The order of the levels of a rounded cone

In the continuum in three dimensions, H = −∇² + V(r) (ħ = 1, mass ½), with V(r) = 5√(1 + r²). A level's label starts with its number of radial nodes plus one. In what order do the lowest levels come, and how short a proof does each step have?

Bounds are rounded outwards (lower ones down, upper ones up), and each staircase's heights away from the curve that it bounds, sometimes with an extra margin. Gaps between levels come from the printed numbers.

At a fixed energy ε, the reduced radial function obeys w″ = Qw, with Q = ℓ(ℓ + 1)/r² + (V − ε). By Sturm's theorem its zeros count the sector's levels below ε, and raising Q can only remove zeros. So a staircase above Q can prove that one level is below ε, and a staircase below Q that the next is above. The table lists consecutive levels from a validated integration, with the running number of states, not counting spin. It then gives the uncertified kinetic energy, the gap to the next level, between the middles of their intervals and relative to the lower one's kinetic energy, a separating ε, and the fewest steps found for the two staircases, with at most 60 each and round radii.

level | E between | states | ⟨T⟩ | gap | ε | steps
1s | 9.129 and 9.130 | 1 | 1.85 | 133% | 10.4 | 5 + 2
1p | 11.586 and 11.587 | 4 | 2.86 | 72% | 12.6 | 8 + 5
2s | 13.635 and 13.636 | 5 | 3.62 | 6.4% | 13.75 | 59 + 43
1d | 13.866 and 13.867 | 10 | 3.76 | 49% | 14.8 | 9 + 8
2p | 15.707 and 15.708 | 13 | 4.41 | 6.8% | 15.9 | 55 + 44
1f | 16.006 and 16.007 | 20 | 4.58 | 33% | 16.8 | 9 + 10
3s | 17.529 and 17.530 | 21 | 5.06 | 3.3% | – | none found
2d | 17.696 and 17.697 | 26 | 5.16 | 6.5% | 17.9 | 51 + 33
1g | 18.032 and 18.033 | 35 | 5.33 | – | – | –

Three of these pairs of staircases are written out below. On a step of height ±k², let a be k times its length. Then y = w′/w becomes k(y + k tanh a)/(k + y tanh a) for +k², and k(y − k tan a)/(k + y tan a) for −k². w starts at zero, and the last step adds a zero if it's entered with y < −k. A wall is an infinitely high step, which starts w at zero or ends the count. Each row gives the radius where a step ends, its height (proved in interval arithmetic), a, the new y and the zeros so far. The proof itself uses unrounded a and y.

For 1p < 12.6, Q = 2/r² − 12.6 + 5√(1 + r²), and a staircase above Q must give at least one zero:
r | height | a | y | zeros
0.285 | wall | – | ∞ | 0
0.53 | 17.23 | 1.017 | 5.400 | 0
0.76 | 0.18 | 0.09758 | 2.431 | 0
1.45 | −2.84 | 1.163 | −0.3383 | 0
1.8 | −1.68 | 0.4537 | −1.112 | 0
2.2 | −0.1 | 0.1265 | −2.083 | 0
3 | 3.44 | 1.484 | 30.53 | 1
∞ | wall | – | – | 1

For 2s > 12.6, Q = 5√(1 + r²) − 12.6, and a staircase below Q must give at most one zero:
r | height | a | y | zeros
1.4 | −7.61 | 3.862 | 3.142 | 1
1.8 | −4 | 0.8000 | 0.4137 | 1
2.15 | −2.31 | 0.5320 | −0.4144 | 1
2.6 | −0.75 | 0.3897 | −0.9585 | 1
∞ | 1.32 | – | k ≈ 1.149 | 1

For 1d < 14.8, Q = 6/r² − 14.8 + 5√(1 + r²), and a staircase above Q must give at least one zero:
r | height | a | y | zeros
0.46 | wall | – | ∞ | 0
0.73 | 19.06 | 1.179 | 5.279 | 0
0.94 | 2.65 | 0.3419 | 2.813 | 0
1.15 | −1.14 | 0.2242 | 1.605 | 0
1.8 | −2.64 | 1.056 | −0.4617 | 0
2.15 | −1.64 | 0.4482 | −1.304 | 0
2.6 | 0.02 | 0.06364 | −3.125 | 0
3.7 | 4.81 | 2.412 | 2.404 | 1
∞ | wall | – | – | 1

For 2p > 14.8, Q = 2/r² − 14.8 + 5√(1 + r²), and a staircase below Q must give at most one zero:
r | height | a | y | zeros
0.35 | 6.82 | 0.9140 | 3.612 | 0
0.57 | −2.89 | 0.3740 | 1.606 | 0
1.8 | −5.74 | 2.947 | 2.395 | 1
2.1 | −3.89 | 0.5917 | 0.5888 | 1
2.4 | −2.72 | 0.4948 | −0.2524 | 1
2.7 | −1.46 | 0.3625 | −0.7717 | 1
3.1 | −0.13 | 0.1442 | −1.196 | 1
∞ | 1.69 | – | k ≈ 1.300 | 1

For 1f < 16.8, Q = 12/r² − 16.8 + 5√(1 + r²), and a staircase above Q must give at least one zero:
r | height | a | y | zeros
0.81 | wall | – | ∞ | 0
1.2 | 7.93 | 1.098 | 3.521 | 0
1.5 | −0.65 | 0.2419 | 1.599 | 0
2.1 | −2.44 | 0.9372 | −0.2203 | 0
2.4 | −1.71 | 0.3923 | −0.8184 | 0
2.7 | −0.75 | 0.2598 | −1.400 | 0
3.1 | 0.74 | 0.3441 | −2.420 | 0
4.1 | 5.02 | 2.241 | 4.105 | 1
∞ | wall | – | – | 1

For 3s > 16.8, Q = 5√(1 + r²) − 16.8, and a staircase below Q must give at most two zeros:
r | height | a | y | zeros
1.1 | −11.9 | 3.795 | 4.510 | 1
1.4 | −9.4 | 0.9198 | 0.1655 | 1
2.15 | −8.2 | 2.148 | 5.011 | 2
2.4 | −5 | 0.5590 | 1.504 | 2
2.6 | −3.9 | 0.3950 | 0.5166 | 2
2.8 | −2.9 | 0.3406 | −0.07846 | 2
3 | −2 | 0.2828 | −0.4975 | 2
3.3 | −1 | 0.3000 | −0.9536 | 2
3.7 | 0.4 | 0.2530 | −1.272 | 2
∞ | 2.3 | – | k ≈ 1.517 | 2